Relaxation rate of a birth–death process with saturable gain

A count n = 0, 1, 2, … rises by one at rate b(n) = 2(n + 1)/(n + 2) (saturable gain) and falls by one at rate d(n) = 0.25n + 10n/(n² + 1) (decay + substrate-inhibited removal). Bound the generator's gap Δ, with no cut-off on n.

Bounds are rounded outwards (lower ones down, upper ones up), and the constant B in Hardy's inequality is rounded up. Percentages come from the printed bounds.

For any observable f, the differences f(n+1) − f(n) decay under a tridiagonal matrix whose row n is −d(n), a(n) = b(n) + d(n+1), −b(n+1). Constants drop out, so its lowest level is Δ. A positive trial vector with successive ratios v(n) gives Chen's Barta-type bound Δ ≥ inf κ(n), κ = a(n) − d(n)/v(n−1) − b(n+1)v(n).
With v = 1, κ = (n⁶ + 7n⁵ − 29n⁴ − 227n³ − 394n² − 34n + 236)/[4(n + 2)(n + 3)(n² + 1)(n² + 2n + 2)], and runs 59/12, −11/12, −0.85, −0.464, −0.227, −0.0872, …. Its least value is at n = 1, and gives no bound.
With v = 5/3, κ = (6n⁷ − 23n⁶ − 21n⁵ + 219n⁴ − 665n³ − 2258n² + 1162n + 2900)/[60(n + 2)(n + 3)(n² + 1)(n² + 2n + 2)], and runs 145/36, 11/60, −7/60, −0.0748, −0.0292, 0.0154, …. Its least value is at n = 2, and gives no bound.

From π(n+1)/π(n) = b(n)/d(n+1), the equilibrium π runs 0.774, 0.147, 0.044, 0.017, 0.0083, 0.0044, 0.0024, …, with median 0. Hardy's inequality gives Δ ≥ 1/(4B), where B is the largest product of a tail's probability and the resistance Σ1/(πb) between it and the median. From the unrounded π, the largest is 0.002865 × 500.4 for n ≥ 7. So Δ ≥ 1/(4 × 1.44) ≥ 0.173.

To force κ ≥ x, take p(n) = b(n+1)v(n) from the pivots p(n) = a(n) − x − b(n)d(n)/p(n−1). Long values of b, d and a are shown to five digits, but used unrounded:
n | b | d | a | p at x = 0.34, rounded down | at 0.342, up
0 | 1 | 0 | 6.25 | 5.91 | 5.908
1 | 4/3 | 5.25 | 35/6 | 4.308 | 4.307
2 | 1.5 | 4.5 | 5.25 | 3.343 | 3.341
3 | 1.6 | 3.75 | 421/85 | 2.818 | 2.816
4 | 5/3 | 57/17 | 755/156 | 2.516 | 2.514
5 | 12/7 | 165/52 | 2505/518 | 2.333 | 2.331
6 | 1.75 | 231/74 | 4.9 | 2.218 | 2.215
7 | 16/9 | 3.15 | 586/117 | 2.143 | 2.139
8 | 1.8 | 42/13 | 4221/820 | 2.093 | 2.087
9 | 20/11 | 549/164 | 5.3083 | 2.06 | 2.05
10 | 11/6 | 705/202 | 4015/732 | 2.038 | 2.022
11 | 24/13 | 891/244 | 2139/377 | 2.025 | 1.998
12 | 13/7 | 111/29 | 2795/476 | 2.021 | 1.973
13 | 28/15 | 273/68 | 6.0773 | 2.029 | 1.937
14 | 1.875 | 1659/394 | 5685/904 | 2.057 | 1.871
15 | 32/17 | 1995/452 | 6.5049 | 2.125 | 1.723
16 | 17/9 | 1188/257 | 6.7251 | 2.276 | 1.316
17 | 36/19 | 561/116 | 6.9486 | – | −0.3564
As p(16) ≥ (6/5)b(17), continue with v = 6/5. Then κ(17 + j) − 0.34 ≥ (25j⁷ + 2856j⁶ + 139244j⁵ + 3749754j⁴ + 60091301j³ + 570977970j² + 2961861850j + 6412545000)/[600(j + 19)(j + 20)(j² + 34j + 290)(j² + 36j + 325)] ≥ 0, so Δ ≥ 0.34. The pivot −0.3564 shows that a finite block has a level at or below 0.342, so Δ ≤ 0.342.

The same two tests, with x optimized:
pivots kept | tail v | Δ ≥ | Δ ≤ | width over the best upper bound | seconds
3 | 3/2 | none | 2.06 | – | 0.3
7 | 4/3 | 0.246 | 0.601 | 104% | 0.3
10 | 7/6 | 0.3337 | 0.410 | 22% | 0.3
14 | 11/10 | 0.34029 | 0.3492 | 2.6% | 0.3
17 | 21/20 | 0.340944 | 0.3420 | 0.31% | 0.2
21 | 21/20 | 0.340954 | 0.340985 | 0.0091% | 0.2
24 | 21/20 | 0.340954 | 0.340957 | <0.001% | 0.3

So 0.340954 ≤ Δ ≤ 0.340957, a width of under 0.001% of the upper bound. Hardy reaches 51% of that bound. The test function n has ⟨b⟩/Var n ≈ 1.094/0.8566, about 3.75 times that bound (uncertified).